Thermal correlation of the spin-½ XY ferromagnet on the edge-decorated honeycomb lattice at T = 8

The infinite edge-decorated honeycomb lattice has sites A to E in each cell (x,y). The bonds are A–B, A–C, A–E(0,−1), B–D(−1,0), C–D, D–E and their translates, where a bare letter means cell 0. Each site has Pauli matrices X, Y, Z, and H is the sum of −XᵢXⱼ − YᵢYⱼ over bonds. Bound ⟨X₁X₂⟩, where spin 1 is on A and spin 2 is on B, in any equilibrium state at temperature T = 8 that has all of H's symmetries.

Bounds are rounded outwards (lower ones down, upper ones up), unless marked "about". Gaps come from the printed numbers.

In equilibrium no local operator a can lower the free energy, which gives the energy–entropy balance ⟨a†[H,a]⟩/T ≥ ⟨a†a⟩ ln(⟨a†a⟩/⟨aa†⟩). The right side is convex, and so at least its tangent (1 + t)⟨a†a⟩ − c⟨aa†⟩ whenever c ≥ eᵗ.

Number the nearby sites 3 = C, 4 = E(0,−1), 5 = D(−1,0). Then [H, X₁] = 2iZ₁Y₂ + 2iZ₁Y₃ + 2iZ₁Y₄ and [H, Z₁] = 2iY₁X₂ − 2iX₁Y₂ + 2iY₁X₃ − 2iX₁Y₃ + 2iY₁X₄ − 2iX₁Y₄, and so on. Symmetry, with complex conjugation, reduces the averages needed below to m₁ = ⟨X₁X₂⟩, m₂ = ⟨Z₁Z₂⟩, m₃ = ⟨X₁X₅⟩ and m₄ = ⟨X₂X₃⟩. Each inequality is scaled to whole numbers.

For a lower bound:
a = X₁X₂ + Y₁Y₂ − Z₁Z₂ has ⟨a†a⟩ = 3 + 4m₁ − 2m₂, ⟨aa†⟩ = 3 + 4m₁ − 2m₂ and ⟨a†[H,a]⟩ = 24m₁ + 8m₃ + 16m₄, and with t = 0, c = 1 gives 3m₁ + m₃ + 2m₄ ≥ 0.
a = X₂ + X₁ − iY₁Z₂ − iZ₁Y₂ has ⟨a†a⟩ = 4 + 4m₂, ⟨aa†⟩ = 4 + 8m₁ − 4m₂ and ⟨a†[H,a]⟩ = −8 + 24m₁ − 8m₂, and with t = −1/8, c = 23/26 gives −25 + 262m₁ − 209m₂ ≥ 0.
a = Z₂ − iX₁Y₂ + iY₁X₂ − Z₁ has ⟨a†a⟩ = 4 − 8m₁ − 4m₂, ⟨aa†⟩ = 4 + 8m₁ − 4m₂ and ⟨a†[H,a]⟩ = −16 + 56m₁ + 16m₂ − 8m₃ − 16m₄, and with t = −1/4, c = 11/14 gives −13 + 135m₁ + 13m₂ − 7m₃ − 14m₄ ≥ 0.
Added with weights 97, 1, 14, these make −207 + 2443m₁ − 27m₂ − m₃ − 2m₄ ≥ 0. As no m exceeds 1 in size, m₁ ≥ 177/2443, about 0.072.

For an upper bound:
a = X₁X₂ + Y₁Y₂ + Z₁Z₂ has ⟨a†a⟩ = 3 − 4m₁ − 2m₂, ⟨aa†⟩ = 3 − 4m₁ − 2m₂ and ⟨a†[H,a]⟩ = 24m₁ − 8m₃ − 16m₄, and with t = 0, c = 1 gives 3m₁ − m₃ − 2m₄ ≥ 0.
a = X₂ + X₁ + iY₁Z₂ + iZ₁Y₂ has ⟨a†a⟩ = 4 + 8m₁ − 4m₂, ⟨aa†⟩ = 4 + 4m₂ and ⟨a†[H,a]⟩ = 8 + 40m₁ − 8m₂ + 8m₃ + 16m₄, and with t = 1/2, c = 5/3 gives 5 − 21m₁ + 35m₂ + 3m₃ + 6m₄ ≥ 0.
a = Z₂ + iX₁Y₂ − iY₁X₂ − Z₁ has ⟨a†a⟩ = 4 + 8m₁ − 4m₂, ⟨aa†⟩ = 4 − 8m₁ − 4m₂ and ⟨a†[H,a]⟩ = 16 + 56m₁ − 16m₂ + 8m₃ + 16m₄, and with t = 1/2, c = 5/3 gives 8 − 55m₁ − 8m₂ + 3m₃ + 6m₄ ≥ 0.
Added with weights 32, 2, 9, these make 82 − 441m₁ − 2m₂ + m₃ + 2m₄ ≥ 0. As no m exceeds 1 in size, m₁ ≤ 29/147, about 0.197.

Imposing this for every a on k connected sites, at 12 equally spaced t up to ±0.6875, with stationarity and positive density matrices on k + 1 sites, is a semidefinite program. Gaps are relative to a 14-site cluster's uncertified 0.12.
k | shapes of k sites | unknown averages | m₁ ≥ | m₁ ≤ | gap | time
1 | 2 | 2 | −0.002 | 1.000 | 835% | 0.1 s
2 | 1 | 6 | 0.086 | 0.177 | 76% | 0.1 s
3 | 2 | 24 | 0.104 | 0.147 | 36% | 0.8 s
4 | 2 | 106 | 0.111 | 0.136 | 21% | 17 s

At k = 4, the range is [−0.622, 0.622] without the balance inequalities, [0.111, 0.212] with only the negative t, [0.091, 0.137] with only the positive t, and [0.110, 0.139] with four t up to ±0.5625. Leaving out stationarity changes neither end by as much as 0.001. At other temperatures, with the t spaced to suit, it is [0.030, 0.032] at T = 32, [0.059, 0.065] at T = 16, [0.188, 0.292] at T = 4 and [0.265, 0.532] at T = 2.